Closed walks for free fermions on a graph of nine sites and 15 bonds

Each site has one fermion mode, and the number of particles is free. Enclose the lowest eigenvalue E₀ of
  (a) H = (−2c₁†c₂ − c₁†c₃ − c₁†c₄ − c₂†c₃ − c₂†c₄ − c₃†c₅ − c₃†c₆ − c₄†c₇ − c₄†c₈ − 2c₅†c₆ − c₅†c₉ − c₆†c₉ − 2c₇†c₈ − c₇†c₉ − c₈†c₉ + h.c.)
  (b) H = (c₁†c₂ − c₁†c₃ − c₁†c₄ − c₂†c₃ − c₂†c₄ − c₃†c₅ − c₃†c₆ − c₄†c₇ − c₄†c₈ + c₅†c₆ − c₅†c₉ − c₆†c₉ + c₇†c₈ − c₇†c₉ − c₈†c₉ + h.c.)
  (c) H = (−2c₁†c₂ − c₁†c₃ − c₁†c₄ − c₂†c₃ − c₂†c₄ − c₃†c₅ − c₃†c₆ − c₄†c₇ − c₄†c₈ − 2c₅†c₆ − c₅†c₉ − c₆†c₉ − 2c₇†c₈ − c₇†c₉ − c₈†c₉ + h.c.) + c₁†c₁ + c₂†c₂ + c₅†c₅ + c₆†c₆ + c₇†c₇ + c₈†c₈

Bounds, including intermediate ones, are rounded outwards (lower ones down, upper ones up). Percentages come from the rounded numbers as printed.

(a) Let T be the one-particle matrix. Filling its negative levels gives E₀ = (tr T − S)/2, with S = tr |T|. S is bounded through the traces of powers of T, which are sums over closed walks. Here tr T = 0. Applied to each site's unit vector, T, T² and T³ give
  site 1 (and 2, 5, 6, 7, 8, in another order): (0, −2, −1, −1, 0, 0, 0, 0, 0), (6, 2, 2, 2, 1, 1, 1, 1, 0), (−8, −16, −10, −10, −4, −4, −4, −4, −4)
  site 3 (and 4, 9): (−1, −1, 0, 0, −1, −1, 0, 0, 0), (2, 2, 4, 2, 2, 2, 0, 0, 2), (−10, −10, −8, −4, −10, −10, −4, −4, −4)
Their squared norms add up to tr T² = 6·6 + 3·4 = 48, tr T⁴ = 6·52 + 3·40 = 432 and tr T⁶ = 6·600 + 3·528 = 5184. By Hölder's inequality, √((tr T²)³/tr T⁴) ≤ S ≤ √(n tr T²) for n sites. That is √(48³/432) ≤ S ≤ √(9·48), or 16 ≤ S ≤ 20.7847.

By the rows' sums of absolute values, every level has a size x between 0 and 4. Sum over the levels a polynomial that is nonnegative there, and whose only odd power is x:
  (x − 2)²(4 − x)(x + 8) = −x⁴ + 44x² − 144x + 128, so S ≤ (−432 + 44·48 + 128·9)/144 = 59/3 ≤ 19.6667
  (x² − 6x + 8)²(x² + 12x + 44) = x⁶ − 48x⁴ + 1200x² − 3456x + 2816, so S ≤ (5184 − 48·432 + 1200·48 + 2816·9)/3456 = 39/2 = 19.5
  x(2x − 5)²(4 − x)(36x² + 324x + 845) = −144x⁶ + 4504x⁴ − 56325x² + 84500x, so S ≥ (144·5184 − 4504·432 + 56325·48)/84500 ≥ 17.8031
Finally, E₀ = −S/2.

Hence −9.75 ≤ E₀ ≤ −8.9015, a gap of 9.5% of the upper bound's depth below the spectrum's mean (at 0). Numerically (uncertified) E₀ ≈ −9.4641, so the upper bound has 66% of the slack.

(b) Here tr T = 0. Applied to each site's unit vector, T, T² and T³ give
  site 1 (and 2, 5, 6, 7, 8): (0, 1, −1, −1, 0, 0, 0, 0, 0), (3, 2, −1, −1, 1, 1, 1, 1, 0), (4, 5, −7, −7, 2, 2, 2, 2, −4)
  site 3 (and 4, 9): (−1, −1, 0, 0, −1, −1, 0, 0, 0), (−1, −1, 4, 2, −1, −1, 0, 0, 2), (−7, −7, 4, 2, −7, −7, −4, −4, 2)
So tr T² = 6·3 + 3·4 = 30, tr T⁴ = 6·19 + 3·28 = 198 and tr T⁶ = 6·171 + 3·252 = 1782. By Hölder's inequality, √(30³/198) ≤ S ≤ √(9·30), or 11.6774 ≤ S ≤ 16.4317.

Now x ≤ 4:
  (2x − 3)²(4 − x)(x + 7) = −4x⁴ + 139x² − 363x + 252, so S ≤ (−4·198 + 139·30 + 252·9)/363 = 1882/121 ≤ 15.5538
  (2x² − 9x + 8)²(4x² + 36x + 97) = 16x⁶ − 456x⁴ + 6033x² − 11664x + 6208, so S ≤ (16·1782 − 456·198 + 6033·30 + 6208·9)/11664 = 9727/648 ≤ 15.0109
  x(x − 2)²(4 − x)(x² + 8x + 18) = −x⁶ + 26x⁴ − 232x² + 288x, so S ≥ (1782 − 26·198 + 232·30)/288 = 599/48 ≥ 12.4791
Finally, E₀ = −S/2.

Hence −7.5055 ≤ E₀ ≤ −6.2395, a gap of 20% of the upper bound's depth below the spectrum's mean (at 0). Numerically E₀ ≈ −7.3723, so the upper bound has 89% of the slack.

(c) Here tr T = 6. Applied to each site's unit vector, T, T² and T³ give
  site 1 (and 2, 5, 6, 7, 8): (1, −2, −1, −1, 0, 0, 0, 0, 0), (7, −2, 1, 1, 1, 1, 1, 1, 0), (9, −18, −7, −7, −2, −2, −2, −2, −4)
  site 3 (and 4, 9): (−1, −1, 0, 0, −1, −1, 0, 0, 0), (1, 1, 4, 2, 1, 1, 0, 0, 2), (−7, −7, −4, −2, −7, −7, −4, −4, −2)
So tr T² = 6·7 + 3·4 = 54, tr T⁴ = 6·59 + 3·28 = 438 and tr T⁶ = 6·535 + 3·252 = 3966. By Hölder's inequality, √(54³/438) ≤ S ≤ √(9·54), or 18.9606 ≤ S ≤ 22.0455.

Now x ≤ 5:
  (2x − 5)²(5 − x)(x + 10) = −4x⁴ + 275x² − 1125x + 1250, so S ≤ (−4·438 + 275·54 + 1250·9)/1125 = 8116/375 ≤ 21.6427
  (x² − 5x + 6)²(x² + 10x + 31) = x⁶ − 32x⁴ + 583x² − 1500x + 1116, so S ≤ (3966 − 32·438 + 583·54 + 1116·9)/1500 = 20.984
  x(x − 3)²(5 − x)(11x² + 121x + 384) = −11x⁶ + 518x⁴ − 9531x² + 17280x, so S ≥ (11·3966 − 518·438 + 9531·54)/17280 = 4603/240 ≥ 19.1791
Finally, E₀ = (6 − S)/2.

Hence −7.492 ≤ E₀ ≤ −6.5895, a gap of 9.4% of the upper bound's depth below the spectrum's mean (at 3). Numerically E₀ ≈ −7.3723, so the upper bound has 87% of the slack.